Casimir bounds for Fe₆Mn₂ as an 8-site fragment of the face-centred cubic lattice

Sites 1, 2, 4, 5, 6, 7 are Fe³⁺ (s = 5/2); sites 3, 8 are Mn²⁺ (s = 5/2). H = Σ J Sᵢ·Sⱼ over 12 bonds (model values, cm⁻¹):
J = 20 on 1–4, 1–6, 2–5, 2–7, 4–5, 4–6, 5–7, 6–7
J = 10 on 1–3, 2–8, 3–4, 7–8
Bound E₀, the lowest of its 1,679,616 energies, by splitting H into solvable pieces.

Bounds are rounded outwards (lower ones down, upper ones up). Gaps, the slack and its shares come from the printed numbers.

If H is a sum of pieces, E₀ is at least the sum of their lowest eigenvalues. S(A) sums the spins on the sites A, so S(A)² = Σ s(s+1) + 2Σ Sᵢ·Sⱼ. Two such spins of sizes a and b, coupled to c (written a ⊗ b → c), have S(A)·S(B) = [c(c+1) − a(a+1) − b(b+1)]/2. Images are under (1 2)(3 8)(4 7)(5 6).

Minimizing each bond, E₀ ≥ −4×10×(5/2)×(5/2 + 1) − 8×20×(5/2)×(5/2 + 1) = −1750. That would need S₄·S(1,3,5,6) = −4×8.75 = −35, below its minimum −27.5.

A star is a site with some of its neighbours. A linear program shares the couplings among stars:
  10 S₄·S(1,3,5,6) ≥ −10×(5/2)×(10 + 1) = −275; likewise S₇·S(2,5,6,8)
  10 S₁·S(3,4,6) ≥ −10×(5/2)×(15/2 + 1) = −212.5; likewise S₂·S(5,7,8)
  10 S₅·S(2,4,7) ≥ −10×(5/2)×(15/2 + 1) = −212.5; likewise S₆·S(1,4,7)
Pairs in several pieces get their full J: 2×10 = 20 on 1–4, 1–6, 4–5, 4–6 (and pairs equivalent by symmetry). So E₀ ≥ −2×275 − 2×212.5 − 2×212.5 = −1400. No weights do better: ⟨Sᵢ·Sⱼ⟩ = −8.75 on 1–3, 2–8, 4–5, 6–7; −6.25 on 1–4, 1–6, 2–5, 2–7, 3–4, 4–6, 5–7, 7–8 obeys all such inequalities at this energy. But it makes S(1,3,4)² = 26.25 + 2×(−8.75 − 2×6.25) = −16.25, below its minimum 0.75.

Adding triangles:
  10 S₅·S(2,4,7) ≥ −10×(5/2)×(15/2 + 1) = −212.5; likewise S₆·S(1,4,7)
  5 S(1,3,4)² ≥ 5×(1/2)×(3/2) = 3.75; likewise S(2,7,8)²
  5 S(1,4,6)² ≥ 5×(1/2)×(3/2) = 3.75; likewise S(2,5,7)²
  10 S₄·S₅ ≥ −10×(5/2)×(5/2 + 1) = −87.5; likewise S₆·S₇
Pairs in several pieces get their full J: 2×10 = 20 on 1–4, 1–6, 4–5, 4–6 (and pairs equivalent by symmetry). Subtract the squares' s(s+1) terms, 60×8.75 = 525. So E₀ ≥ −2×212.5 + 2×3.75 + 2×3.75 − 2×87.5 − 525 = −1110. Bicliques such as S(1,4)·S(3,6) gain nothing.

S(A)², S(B)² and S(A)·S(B) commute, so mixed pieces are solvable too, bonded or not:
  2.2 S(1,4)·S(3,6) + 1.65 S(1,4)² is least at 4 ⊗ 5 → 1: 2.2×(−24) + 1.65×20 = −19.8 [2 images]
  2.2 S₄·S(1,3,5) + 0.5 S(1,3,5)² is least at 5/2 ⊗ 11/2 → 3: 2.2×(−16.25) + 0.5×35.75 = −17.875 [2 images]
  17.8 S₅·S(2,4,7) + 3.4 S(2,4,7)² is least at 5/2 ⊗ 13/2 → 4: 17.8×(−18.75) + 3.4×48.75 = −168 [2 images]
  5.6 S₃·S(1,4) + 1.75 S(1,4)² is least at 5/2 ⊗ 4 → 3/2: 5.6×(−12.5) + 1.75×20 = −35 [2 images]
  −6.8 S₄·S(2,7) + 2.1 S(2,7)² is least at 5/2 ⊗ 4 → 13/2: −6.8×10 + 2.1×20 = −26 [2 images]
  −S₅·S(1,3) + 0.6 S(1,3)² is least at 5/2 ⊗ 2 → 9/2: −5 + 0.6×6 = −1.4 [2 images]
Pairs in several pieces get their full J: 5.6 + 2.2 + 1.2 + 1 = 10 on 1–3; 6.8 + 4.2 + 3.5 + 3.3 + 2.2 = 20 on 1–4; 1 − 1 = 0 on 1–5, 3–5; 17.8 + 2.2 = 20 on 1–6, 4–5, 4–6; 6.8 − 6.8 = 0 on 1–7; 5.6 + 2×2.2 = 10 on 3–4; 2×6.8 − 2×6.8 = 0 on 4–7 (and pairs equivalent by symmetry). Subtract the squares' s(s+1) terms, 47.8×8.75 = 418.25. So E₀ ≥ −2×19.8 − 2×17.875 − 2×168 − 2×35 − 2×26 − 2×1.4 − 418.25 = −954.4.

Any state's mean energy bounds E₀ from above. A collinear state with 3, 5, 6, 8 down frustrates 1–4, 2–7 and gives −6×125 − 4×62.5 + 2×125 = −750. In a coupled state Sᵢ acts as gᵢS(A) (projection theorem), with g = 1 at first. Joining A to B adds the energy K times the product S(A)·S(B), where K = Σ J gᵢgⱼ over the bonds between them:
  Align S(3,6) to 5: g = 1/2.
  Align S(4,7) to 5: g = 1/2.
  Align S(5,8) to 5: g = 1/2.
  S₁ with S(3,6), 5/2 ⊗ 5 → 5/2: product (8.75 − 8.75 − 30)/2 = −15, K = 10×(1/2) + 20×(1/2) = 15, energy −225; g scales by (8.75 − 15)/8.75 = −5/7 and 12/7.
  S(1,3,6) with S(4,7), 5/2 ⊗ 5 → 5/2: product (8.75 − 8.75 − 30)/2 = −15, K = 20×(−5/7)×(1/2) + 10×(1/2)×(6/7) + 2×20×(1/2)×(6/7) = 100/7, energy −1500/7; g scales by (8.75 − 15)/8.75 = −5/7 and 12/7.
  S(1,3,4,6,7) with S₂, 5/2 ⊗ 5/2 → 5: product (30 − 8.75 − 8.75)/2 = 6.25, K = 20×(6/7) = 120/7, energy 750/7; g scales by 1/2 and 1/2.
  S(1,2,3,4,6,7) with S(5,8), 5 ⊗ 5 → 0: product (0 − 30 − 30)/2 = −30, K = 20×(1/2)×(1/2) + 10×(1/2)×(1/2) + 2×20×(3/7)×(1/2) + 10×(3/7)×(1/2) = 255/14, energy −3825/7.
So E₀ ≤ −225 − 1500/7 + 750/7 − 3825/7 = −6150/7, with S = 0.

method | certified E₀ | relative gap to −908.77
12 bonds | ≥ −1750.00 | 93%
+ 40 stars | ≥ −1400.00 | 54%
+ 4 triangles | ≥ −1110.00 | 22%
+ 3 bicliques | ≥ −1110.00 | 22%
12 pieces as above | ≥ −954.40 | 5.0%
best mixed pieces found (0.1 s) | ≥ −947.09 | 4.2%
SDP, ⟨O†O⟩ ≥ 0 for O linear in the spins (16 moments, <0.1 s) | ≥ −1093.76 | 20%
SDP, O quadratic (230 moments, 0.1 s) | ≥ −918.95 | 1.1%
collinear | ≤ −750.00 | 17%
coupled | ≤ −878.57 | 3.3%
matrix-product state (80 multiplets kept, S = 2, 2 s) | ≤ −908.77 | 0

Uncertified ⟨Sᵢ·Sⱼ⟩, averaged over images, in the matrix-product state (coupled state in brackets): −6.13 (−7.50) on 1–3, 0.70 (5.36) on 1–4, −5.61 (−7.50) on 1–6, −4.77 (−6.43) on 3–4, −7.08 (−6.43) on 4–5, −5.27 (−6.43) on 4–6. The last split's slack, −908.77 + 954.4 = 45.63, divides among its pieces by how far their means in that state (from unrounded correlations) exceed their minima:
piece | mean | minimum | share with images
5.6 S₃·S(1,4) + 1.75 S(1,4)² | −28.0 | −35 | 31%
17.8 S₅·S(2,4,7) + 3.4 S(2,4,7)² | −163.7 | −168 | 19%
−6.8 S₄·S(2,7) + 2.1 S(2,7)² | −22.4 | −26 | 16%
2.2 S₄·S(1,3,5) + 0.5 S(1,3,5)² | −14.3 | −17.875 | 16%
2.2 S(1,4)·S(3,6) + 1.65 S(1,4)² | −16.7 | −19.8 | 14%
−S₅·S(1,3) + 0.6 S(1,3)² | −0.1 | −1.4 | 6%
Rounding makes the shares total 102%.